Orientation of HCCCCF in 300 kV/cm

Treat HCCCCF as a rigid linear rotor with B = 2.02 GHz. A static field of 300 kV/cm acts on its dipole of 0.42 D (B3LYP/def2-SVPD). The coupling is 0.5034 GHz per D·kV/cm. In units of B, rounded, with constants dropped and nuclear spin ignored,

H = J² − 31.4 cos θ,

where θ is the angle between axis and field. The angular momentum J has projection M = 1 on the field. Bound the lowest energy E in this sector, and its ⟨cos θ⟩. All claims are about this model, not about experiment.

Bounds, including derived ones and the tabulated min U and max U, are rounded outwards (lower ones down, upper ones up). Slacks come from the printed numbers.

Put c = cos θ and write the state's θ dependence as (1 − c²)^(1/2)f(c). Then H takes f to −(1 − c²)f″ + 4cf′ + (2 − 31.4c)f. Dropping the derivatives gives E ≥ −29.40, from c = 1. The field-free state f = 1 has ⟨c⟩ = 0 and ⟨c²⟩ = 0.2, so E ≤ 2.00.

For f = exp(∫W dc) the local energy is

U = 2 − 31.4c + 4cW − (1 − c²)(W′ + W²),

and Barta's inequalities put E between its least and greatest values on [−1, 1]. The least is concave in W, so finding a good polynomial W is a convex problem.

W = 3.4 gives U = −9.56 − 17.8c + 11.56c², with minimum −16.412 at c = 0.77.

W = 4.1 − 0.771c gives U ≈ −14.039 − 8.6778c + 12.36056c² − 6.3222c³ + 0.59444c⁴, with minima −16.0875 at c = 0.64 and −16.0840 at c = 1.

W = 4.3558 − 1.3481c + 0.335c² gives U ≈ −15.624894 − 2.902692c + 7.496734c² − 8.830881c³ + 4.623535c⁴ − 0.903227c⁵ + 0.112225c⁶, with minima −16.04391 at c = 0.46 and −16.04398 at c = 0.85.

In the table, Ritz's upper bound uses a polynomial f of one degree more than W. Degree 25 gives E ≤ −16.03873865, which is 18.0 below the field-free state's energy. Slack is the distance from min U up to that bound, relative to 18.0. The moments are those of the dual optimum, an uncertified distribution on the lowest points of U.

degree of W | min U | slack | max U | Ritz | ⟨c⟩ | ⟨c²⟩ | time
0 | −16.42 | 2.1% | 20 | −10.1 | 0.750 | 0.563 | 40 ms
1 | −16.088 | 0.27% | 14 | −14.4 | 0.748 | 0.585 | 50 ms
2 | −16.0440 | 0.029% | 10 | −15.74 | 0.748 | 0.588 | 80 ms
3 | −16.0399 | 0.0065% | 7 | −16.005 | 0.748 | 0.588 | 100 ms
5 | −16.038796 | 0.00032% | 1 | −16.038645 | 0.748 | 0.588 | 200 ms
7 | −16.0387438 | 2.9×10⁻⁵% | −3 | −16.03873860 | 0.748 | 0.588 | 300 ms

The state of degree 25 has ⟨c⟩ = 0.748 and ⟨c²⟩ = 0.588. Altogether −16.0387438 ≤ E ≤ −16.03873865, or about −32.40 GHz for HCCCCF. Barta's lower bound is closer than Ritz's upper one at degree 0, 1, 2, 3 and 5. The constant W = 31.4/4 would make U flat, and the bound exact, if the cos²θ coupling were W² ≈ 61.6 in place of 0.

E is concave in the coupling x = 31.4 of cos θ, with slope −⟨cos θ⟩. Lower bounds on either side (each from its own W), with the Ritz bound at x (rounded up), therefore enclose the slope. W of degree 0 gives E ≥ −9.2 at x = 21.4 and E ≥ −24.1 at 41.4, so (−9.2 + 16)/10 ≤ ⟨cos θ⟩ ≤ (−16 + 24.1)/10, or 0.68 ≤ ⟨cos θ⟩ ≤ 0.81. W of degree 1 gives E ≥ −13.87 at x = 28.4 and E ≥ −18.35 at 34.4, so (−13.87 + 16.03)/3 ≤ ⟨cos θ⟩ ≤ (−16.03 + 18.35)/3, or 0.720 ≤ ⟨cos θ⟩ ≤ 0.774. W of degree 7 gives E ≥ −15.963974 at x = 31.3 and E ≥ −16.113554 at 31.5, so (−15.963974 + 16.038738)/0.1 ≤ ⟨cos θ⟩ ≤ (−16.038738 + 16.113554)/0.1, or 0.74764 ≤ ⟨cos θ⟩ ≤ 0.74816. The mean dipole of HCCCCF along the field is between 0.31400 and 0.31423 D.

Gaps and ratios use the printed bounds unless stated. Intermediate decimals and uncertified values are each rounded from full precision. The final lower bound is the table's at degree 7.